Temple's bound for HeH₁₂¹³⁺ as a centred truncated tetrahedron

Nucleus 1 (charge 2) is at the origin; nuclei 2–13 (charge 1) are 2.5 from the origin along the permutations of (3,1,1) with an even number of signs changed. They are held fixed. An electron in ℝ³, at distances r₁, …, r₁₃ from them, has H = −½Δ − 2/r₁ − 1/r₂ − … − 1/r₁₃ in atomic units. We enclose its ground energy E from a trial function's mean ⟨H⟩ and variance σ².

Bounds are rounded outwards (lower ones down, upper ones up), and gaps come from the printed numbers. Each basis's ⟨H⟩ and Eckart's numerator are rounded up, and ρ and Eckart's denominator down.

The point group Td makes the sites within {2–13} equivalent. The distances, which the sums use unrounded, are
site | to 1 | to 2–13 | others' charge/distance, summed | ⟨H⟩ in its 1s orbital
1 | – | 2.5 (×12) | 4.80 | −6.80
2 | 2.5 | 2.13 (×3), 3.69 (×4), 4.26 (×2), 4.77 (×2) | 4.18 | −4.59

The ground state has no node, so the group leaves it unchanged, and all trial functions below are invariant too. If ρ is at most the next level of that symmetry, then ⟨(H−E)(H−ρ)⟩ ≥ 0, so E ≥ ⟨H⟩ − σ²/(ρ − ⟨H⟩) once ⟨H⟩ < ρ. Birman–Schwinger with N Sturmian shells on each of the 13 sites and a bounded tail certifies these floors under the first three such levels:
N | lowest | second | third | time
2 | −18.1 | −14.3 | −12.6 | 10 ms
4 | −9.69 | −6.71 | −6.18 | 10 ms
6 | −7.38 | −5.49 | −4.60 | 20 ms
8 | −6.98 | −5.21 | −4.00 | 40 ms
12 | −6.85 | −5.14 | −3.84 | 0.2 s
19 | −6.813 | −5.112 | −3.806 | 4.1 s
So take ρ = −5.12.

As a first trial function u, add up
3e^(−0.4r₁²) + 10e^(−2r₁²) + 8e^(−12r₁²).
With T = −½Δ and V = T − H, normalized u has ⟨T⟩ = 1.92, ⟨V⟩ = 8.69, ‖Tu‖² = 14.22, 2⟨Tu,Vu⟩ = 54.36 and ⟨V²⟩ = 89.73. So ⟨H⟩ is in [−6.78, −6.77] and σ² = ‖Hu‖² − ⟨H⟩² ≈ 14.22 − 54.36 + 89.73 − 45.91, from unrounded integrals, is at most 3.69, which gives E ≥ −6.78 − 3.69/1.65 ≥ −9.02.

Now give each site Gaussians with exponents 0.1×2.5ʲ, j = 0–31 for s, 1–10 for p, 1–6 for d and 2–4 for f, and keep their combinations of that symmetry; the interval integrals take 23 s. Temple uses the Ritz vector, and Lehmann's bound is Temple's maximized over the basis, which grows in j or in angular momentum, whichever gives the smaller σ². The split is the percentage of σ² within 0.06 of a site, from 0.06 to 0.6, and beyond 0.6 (uncertified).
basis | size | ⟨H⟩ | σ² ≤ | split | Temple | Lehmann | its gap/(−E)
s, j≤3 | 8 | −6.627 | 4.12 | 40/53/7 | −9.37 | −7.39 | 11%
s, j≤6 | 14 | −6.795 | 2.88 | 88/12/<1 | −8.52 | −7.17 | 5.5%
s, j≤10 | 22 | −6.800 | 0.574 | 98/1/1 | −7.15 | −6.97 | 2.5%
s, j≤15 | 32 | −6.8000 | 0.0656 | 92/2/6 | −6.840 | −6.836 | 0.53%
s, j≤20 | 42 | −6.80009 | 0.0113 | 55/11/34 | −6.8069 | −6.8058 | 0.084%
s, j≤25 | 52 | −6.80009 | 0.00602 | 15/20/65 | −6.8037 | −6.8023 | 0.032%
sp, j≤25 | 72 | −6.80070 | 0.00292 | 28/11/61 | −6.8025 | −6.8021 | 0.021%
spd, j≤25 | 90 | −6.800908 | 0.00128 | 50/5/45 | −6.80167 | −6.80160 | 0.010%
spdf, j≤25 | 105 | −6.800965 | 0.000698 | 89/3/8 | −6.80139 | −6.80137 | 0.0060%
spdf, j≤31 | 117 | −6.8009658 | 0.000123 | 38/14/48 | −6.801039 | −6.801028 | 0.00091%
In the last row Temple's bound is 0.000123/1.68 ≈ 7.3×10⁻⁵ under ⟨H⟩, and beats the Sturmian floor −6.813.

Raising the top exponent from 954 to 93132 divides σ² by 8.8 and lifts Temple's bound by 0.31, while the unrounded ⟨H⟩ moves by 2×10⁻⁵. A missing cusp costs variance in proportion to (charge × ψ)² at the site. The best ψ has |ψ| = 1.6 at {1} and |ψ| = 0.019 at {2–13}, which, counting every site, predicts shares of 100% and <1%; within 0.06 of the sites, the row s, j≤10 has 100% and <1%. In the row s, j≤6, Lehmann's vector cuts Temple's error, measured from −6.8009658, 4.7-fold although only 37% of it is the wanted state; 62% is the last row's second Ritz state, at −5.11.

Leaving out some of the 117 functions moves the two unrounded bounds as follows:
left out | ⟨H⟩ rises by | Lehmann falls by
j>10 | 2.3×10⁻⁵ | 0.075
exponents up to 0.25 | 1.0×10⁻⁵ | 3.3×10⁻⁵
p | 5.2×10⁻⁵ | 0.00022
d | 1.5×10⁻⁵ | 6.4×10⁻⁵
f | 5.7×10⁻⁵ | 0.00024
those on {1} | 0.47 | 0.13
those on {2–13} | 0.00075 | 0.00072

The second level's floor from N = 2, −14.3, is under E itself and can't serve as ρ. With ρ = −6.71 from N = 4, Temple's last gap would be 0.0014 in place of 7.3×10⁻⁵. Lehmann's method with two levels under ρ = −3.81 gives E ≥ −6.801001. Its floor for the second level of this symmetry, with the second Ritz value, puts that level in [−5.10585, −5.10571], which is [1.69511, 1.69530] above E. By Eckart's inequality, at most (⟨H⟩ − E)/(ρ − E) ≤ 3.6×10⁻⁵/1.68 ≤ 2.2×10⁻⁵ of the last Ritz vector's squared norm lies outside the true state. Altogether −6.801001 ≤ E ≤ −6.8009658.